One electron on the bare nuclei of C₃H₈OSi (SMILES [SiH3]C1COC1)

The 13 nuclei of C₃H₈OSi are fixed by this idealized Z-matrix, in bohr and degrees:
Si1
C2 Si1 3.55
C3 C2 2.9 Si1 116
O4 C3 2.75 C2 91 Si1 130
C5 O4 2.75 C3 90 C2 −15
H6 Si1 2.8 C2 110 C3 −170
H7 Si1 2.8 C2 110 C3 70
H8 Si1 2.8 C2 111 C3 −50
H9 C2 2.05 Si1 112 H6 60
H10 C3 2.05 C2 115 Si1 −115
H11 C3 2.05 C2 118 Si1 15
H12 C5 2.05 C2 118 Si1 −15
H13 C5 2.05 C2 115 Si1 115
One nonrelativistic electron in ℝ³ has H = −½Δ − Σ Zᵢ/rᵢ in atomic units. We enclose the deepest levels of this ion, C₃H₈OSi⁴⁷⁺.

Bounds are rounded outwards (lower ones down, upper ones up). Percentages come from the printed numbers.

Near a nucleus Z, the other 12 attract by Φ + U₁ + U₂ + …, where the multipole Uₗ has the angular mean square (Mₗrˡ)²/(2l+1), so M₁ is the field. Its 1s level should be near e = −Z²/2 − Φ. Distances are shown rounded, but all sums use them unrounded.
Si1: Φ = 6/3.55 + 6/5.48 + 8/7.02 + 6/5.47 + 3×1/2.8 + 1/4.72 + 1/6.85 + 1/5.63 + 1/5.61 + 1/6.84 ≈ 6.953, so e ≈ −104.953. The fields, 0.48 from C2, 0.20 from C5, 0.20 from C3, 0.16 from O4 and 8 more, combine to M₁ = 0.986; M₂ = 0.176 and M₃ = 0.073.
O4: Φ = 14/7.02 + 6/4.03 + 2×6/2.75 + 1/8.79 + 1/8.75 + 1/7.44 + 1/5.17 + 1/4.000 + 1/3.98 + 2×1/3.99 ≈ 9.404, so e ≈ −41.404. The fields, 0.79 from C3, 0.79 from C5, 0.37 from C2, 0.28 from Si1 and 8 more, combine to M₁ = 1.95; M₂ = 0.379 and M₃ = 0.148.

Cutting space into disjoint balls and their exterior, with Neumann conditions, lowers every level. For a nucleus alone in a ball of radius d, the slopes of hydrogen's regular s and p solutions at Zd give floors, in units of Z²: Si (d = 1) has its first two levels above −0.501×196 and −0.127×196; O (d = 0.7) has its first two levels above −0.503×64 and −0.181×64; C (d = 0.7) has no level under −0.522×36; H (d = 0.6) has no level under −2.557. In C2's ball the others attract by at most Σ Z/(distance − 0.7) ≈ 14/2.85 + 6/2.2 + 8/3.33 + 6/2.20 + 2×1/4.52 + 1/4.55 + 1/1.35 + 2×1/3.50 + 2×1/3.57, which rounds up to 15.4. The exterior's potential is harmonic, so it is lowest on some ball's surface. For each ball, here are that attraction, the floors under its first two levels, and the floor under the potential on its surface.
ball | others | first | second | surface
Si1 | 9.1 | −107.3 | −34.0 | −23.1
C2 | 15.4 | −34.2 | – | −24.0
C3, C5 | 14.2 | −33.0 | – | −22.8
O4 | 11.8 | −44.0 | −23.4 | −23.3
H9 (the worst H) | 14.1 | −16.7 | – | −15.8
So at most 2 levels lie under ρ = −34.2, set by C2's first level, and the ground energy is at least −107.3, against −1152 for the united atom. The balls tried give no ρ a full hartree above the 1s levels of C, so those aren't enclosed.

With that count, Temple's lower bound lies about σ²/(−34.2 − e) under the energy of a trial function with variance σ². A plain 1s has σ² ≈ M₁²/Z² + 9M₂²/2Z⁴ + 45M₃²/Z⁶. The factor 1 + Σ Uₗ(1/(lZ²) + r/((l+1)Z)), over l ≤ L, cancels those multipoles and gains about 9M₁²/4Z⁴ + 15M₂²/2Z⁶ + 525M₃²/8Z⁸.
Si1: σ² ≈ 0.986²/196 + 0.176²/8537 + 0.073²/167323 ≈ 0.0050, and with every remainder bounded it is at most 0.0050, costing 0.0050/70.8 = 7.1×10⁻⁵. Polarizing gains 5.7×10⁻⁵ + 3.1×10⁻⁸ + 2.4×10⁻¹⁰, and leaves σ² ≤ 4.1×10⁻⁶, 5.8×10⁻⁸, 2.4×10⁻⁸ for L = 1, 2, 3.
O4: σ² ≈ 1.95²/64 + 0.379²/910 + 0.148²/5825 ≈ 0.060, and with every remainder bounded it is at most 0.060, costing 0.060/7.20 = 0.0083. Polarizing gains 0.0021 + 4.1×10⁻⁶ + 8.6×10⁻⁸, and leaves σ² ≤ 0.00026, 3.8×10⁻⁵, 3.3×10⁻⁵ for L = 1, 2, 3.

Lehmann's method treats the 2 functions together: if (H−λ)(H−ρ) is negative on the span of m of them, m levels lie between λ and ρ. Terms between sites are bounded by Cauchy–Schwarz. This and Ritz's upper bounds take 0.2 s of interval arithmetic. The table has each level's enclosure without polarization, its widths before rounding as L grows, and the best enclosure.
level | near | L=0 | widths at L=1, 2, 3 | best | width/Φ
1 | Si1 | [−104.952797, −104.952726] | 6×10⁻⁸, 8×10⁻¹⁰, 3×10⁻¹⁰ | [−104.952783224, −104.952783223] | 1×10⁻⁸%
2 | O4 | [−41.4120, −41.4036] | 4×10⁻⁵, 5×10⁻⁶, 4×10⁻⁶ | [−41.405716, −41.405711] | 5×10⁻⁵%

To more digits O4's e is in [−41.4036109, −41.4036108], so level 2 lies between 0.00210 and 0.00211 below it. The balls' −107.3 was 2.2% too low.